Handy–Bessis bounds for the well x⁶ + 0.5x³ − 0.1x² − x

A particle on the whole line has H = p² + V, with V = x⁶ + 0.5x³ − 0.1x² − x and ħ = 2m = 1. Bound the lowest level, E₀.

Bounds, including derived ones, are rounded outwards (lower ones down, upper ones up). Widths come from the printed numbers.

The lowest state has no node, so μₜ = ∫xᵗψ dx are the moments of a positive measure. For a test function h, (H − E)h = R with
  R = −h″ + (x⁶ + 0.5x³ − 0.1x² − x − E)h.
At E = E₀, ∫Rψ dx = 0. Taking h = xᵗ gives
  μₜ₊₆ + 0.5μₜ₊₃ − 0.1μₜ₊₂ − μₜ₊₁ − Eμₜ − t(t − 1)μₜ₋₂ = 0
With μ₀ = 1, in terms of E, μ₁, μ₂, μ₃, μ₄ and μ₅,
  μ₆ = E + μ₁ + 0.1μ₂ − 0.5μ₃
  μ₇ = Eμ₁ + μ₂ + 0.1μ₃ − 0.5μ₄
  μ₈ = 2 + Eμ₂ + μ₃ + 0.1μ₄ − 0.5μ₅
  μ₉ = −0.5E + 5.5μ₁ − 0.05μ₂ + 0.25μ₃ + Eμ₃ + μ₄ + 0.1μ₅

Their Hankel matrix must be positive. For instance,
  μ₄μ₆ − μ₅² = Eμ₄ + μ₁μ₄ + 0.1μ₂μ₄ − 0.5μ₃μ₄ − μ₅² ≥ 0
Where that fails, some h has R > 0, which the integral above forbids at E₀. At E = 0.3,
  h = x⁴ − x³ − 7x² + 3x + 16
  h″ = 12x² − 6x − 14
  R = x¹⁰ − x⁹ − 7x⁸ + 3.5x⁷ + 15.4x⁶ − 4.4x⁵ + 2.9x⁴ + 15x³ − 14.5x² − 10.9x + 9.2
R is positive, with minimum 1.2 at x ≈ 0.669. As h > 0 too, the local energy E + R/h exceeds E, and E₀ > 0.3 (Barta).
At E = 1.7,
  h = x⁶ − 14x⁴ + 70x² − 100
  h″ = 30x⁴ − 168x² + 140
  R = x¹² − 14x¹⁰ + 0.5x⁹ + 69.9x⁸ − 8x⁷ − 100.3x⁶ + 49x⁵ − 13.2x⁴ − 120x³ + 59x² + 100x + 30
R is positive, with minimum 2.2 at x ≈ −1.23. Here h changes sign at x ≈ ±1.53. Kept only where h < 0, so that hR < 0, the test function is a trial state of energy below E, so E₀ < 1.7.
The table has the best bounds found as more moments are used, each with an exactly checked h. Diagonalization guides the search for E. The interval's width is relative to the first excitation energy, E₁ − E₀ ≈ 3.22.

moments up to | matrix size | E₀ | width | seconds
x⁶ | 4 | ≥ −0.5 | — | 0.02
x⁸ | 5 | ≥ −0.5 | — | 0.02
x¹⁰ | 6 | ≥ 0.5 | — | 0.03
x¹² | 7 | [0.88, 1.49] | 0.19 | 0.04
x¹⁴ | 8 | [0.90, 1.115] | 0.067 | 0.05
x¹⁶ | 9 | [1.035, 1.115] | 0.025 | 0.05
x²⁰ | 11 | [1.059, 1.0786] | 0.0061 | 0.07
x²⁴ | 13 | [1.0744, 1.0773] | 9.0×10⁻⁴ | 0.1
x²⁸ | 15 | [1.07504, 1.07533] | 9.0×10⁻⁵ | 0.1
x³² | 17 | [1.075170, 1.075214] | 1.4×10⁻⁵ | 0.2
x⁴⁰ | 21 | [1.0752051, 1.07520598] | 2.7×10⁻⁷ | 0.3

Any positive factor may multiply both the measure and the test function, which changes the recursion. With moments up to x¹⁴, and factors scaled to the diagonalized state's size:

factor | E₀ | width
exp(−0.3x²) | [1.01, 1.15] | 0.043
exp(−0.8x²) | [1.058, 1.18] | 0.038
exp(−2x²) | [1.038, 1.15] | 0.035
exp(−0.2x⁴) | [1.042, 1.17] | 0.040
exp(−0.5x⁴) | ≤ 1.122 | —
exp(−x⁴) | ≤ 1.26 | —

With the factor exp(−2x²),
  R = −h″ + 8xh′ + (x⁶ + 0.5x³ − 16.1x² − x + 4 − E)h
  μₜ₊₆ + 0.5μₜ₊₃ − 16.1μₜ₊₂ − μₜ₊₁ + [4(2t + 1) − E]μₜ − t(t − 1)μₜ₋₂ = 0
At E = 1.02,
  h = x⁶ + 0.4x⁵ + 2.5x⁴ + 0.7x³ + 3.85x² + 0.64x + 2.6
  h′ = 6x⁵ + 2x⁴ + 10x³ + 2.1x² + 7.7x + 0.64
  h″ = 30x⁴ + 8x³ + 30x² + 4.2x + 7.7
  R = x¹² + 0.4x¹¹ + 2.5x¹⁰ + 1.2x⁹ − 12.05x⁸ − 5.55x⁷ + 13.28x⁶ + 5.347x⁵ − 4.915x⁴ − 1.968x³ + 0.573x² + 0.2272x + 0.048
R is positive, with minimum 0.031 at x ≈ −0.147. Also h > 0, so E₀ > 1.02.
At E = 1.17,
  h = x⁸ − 3x⁶ − x⁵ − 4.3x⁴ − 1.5x³ − 8x² − 1.39x − 5.53
  h′ = 8x⁷ − 18x⁵ − 5x⁴ − 17.2x³ − 4.5x² − 16x − 1.39
  h″ = 56x⁶ − 90x⁴ − 20x³ − 51.6x² − 9x − 16
  R = x¹⁴ − 3x¹² − 0.5x¹¹ − 20.4x¹⁰ − 4x⁹ + 106.63x⁸ + 15.56x⁷ − 144.54x⁶ − 18.38x⁵ + 69.836x⁴ + 7.369x³ − 8.617x² − 0.5237x + 0.3501
R is positive, with minimum 0.017 at x ≈ 0.258. Here h changes sign at x ≈ −1.99 and 2.21, so E₀ < 1.17.

moments up to | E₀ with this factor | width | seconds
x⁶ | ≥ −21.3 | — | 0.02
x⁸ | [−6.9, 4.4] | 3.5 | 0.03
x¹⁰ | [0.4, 2.2] | 0.56 | 0.02
x¹² | [1.037, 1.43] | 0.12 | 0.03
x¹⁴ | [1.038, 1.15] | 0.035 | 0.04
x¹⁶ | [1.042, 1.0791] | 0.012 | 0.04
x²⁰ | [1.07472, 1.0783] | 0.0011 | 0.06
x²⁴ | [1.07492, 1.07526] | 1.1×10⁻⁴ | 0.1
x²⁸ | [1.0752007, 1.075232] | 9.7×10⁻⁶ | 0.1
x³² | [1.0752031, 1.07520608] | 9.3×10⁻⁷ | 0.2
x⁴⁰ | [1.07520562, 1.07520566] | 1.2×10⁻⁸ | 0.3

E₀ is concave in the coefficient of x⁶ in V, with slope ⟨x⁶⟩. The same method gives E₀ ≥ 1.0437 at 0.9 and E₀ ≥ 1.1043865 at 1.1. The chords to E₀ ≤ 1.07520566 at 1 put ⟨x⁶⟩ in [0.291, 0.316], and diagonalization gives 0.303.

Perturbation theory about the oscillator 2.56x², whose lowest state is exp(−0.8x²), multiplies that state by 1 + h₁ + h₂ + …, with
  h₁ = (26400x + 22947x² − 6400x³ − 15000x⁴ − 6400x⁶)/122880
Its partial sums, of the terms as rounded, compare with the best bounds on E₀ as follows.

order | energy term | sum | (sum − nearer bound)/(E₁ − E₀)
0 and 1 | 25119/20480 ≈ 1.227 | 1.227 | 0.047
2 | ≈ −0.552 | 0.675 | −0.12
3 | ≈ 3.993 | 4.668 | 1.1
4 | ≈ −56.834 | −52.166 | −17

Let E* be the lowest level for V = x⁶ + 0.5x³ − 0.05x² − x. With test functions exp(−2x²) h,
  R = −h″ + 8xh′ + (x⁶ + 0.5x³ − 16.05x² − x + 4 − E)h
  μₜ₊₆ + 0.5μₜ₊₃ − 16.05μₜ₊₂ − μₜ₊₁ + [4(2t + 1) − E]μₜ − t(t − 1)μₜ₋₂ = 0
  μ₆ = −4 + E + μ₁ + 16.05μ₂ − 0.5μ₃
  μ₇ = −12μ₁ + Eμ₁ + μ₂ + 16.05μ₃ − 0.5μ₄
  μ₈ = 2 − 20μ₂ + Eμ₂ + μ₃ + 16.05μ₄ − 0.5μ₅
At E = 1.04,
  h = x⁶ + 0.4x⁵ + 2.6x⁴ + 0.75x³ + 4x² + 0.66x + 2.71
  h′ = 6x⁵ + 2x⁴ + 10.4x³ + 2.25x² + 8x + 0.66
  h″ = 30x⁴ + 8x³ + 31.2x² + 4.5x + 8
  R = x¹² + 0.4x¹¹ + 2.6x¹⁰ + 1.25x⁹ − 11.85x⁸ − 5.46x⁷ + 11.915x⁶ + 4.5465x⁵ − 3.724x⁴ − 1.018x³ + 0.4845x² + 0.0236x + 0.0216
R is positive, with minimum 0.021 at x ≈ −0.0229. Also h > 0, so E* > 1.04.
At E = 2.6,
  h = x⁴ − 3x² − 0.4x − 3
  h′ = 4x³ − 6x − 0.4
  h″ = 12x² − 6
  R = x¹⁰ − 3x⁸ + 0.1x⁷ − 19.05x⁶ − 2.5x⁵ + 81.35x⁴ + 7.92x³ − 15.65x² − 0.76x + 1.8
R is positive, with minimum 1.0 at x ≈ −0.343. Here h changes sign at x ≈ −1.90 and 1.99, so E* < 2.6.
Moments up to x⁴⁰ put E* in [1.09104101, 1.09104105], and E* − E₀ in [0.01583535, 0.01583543].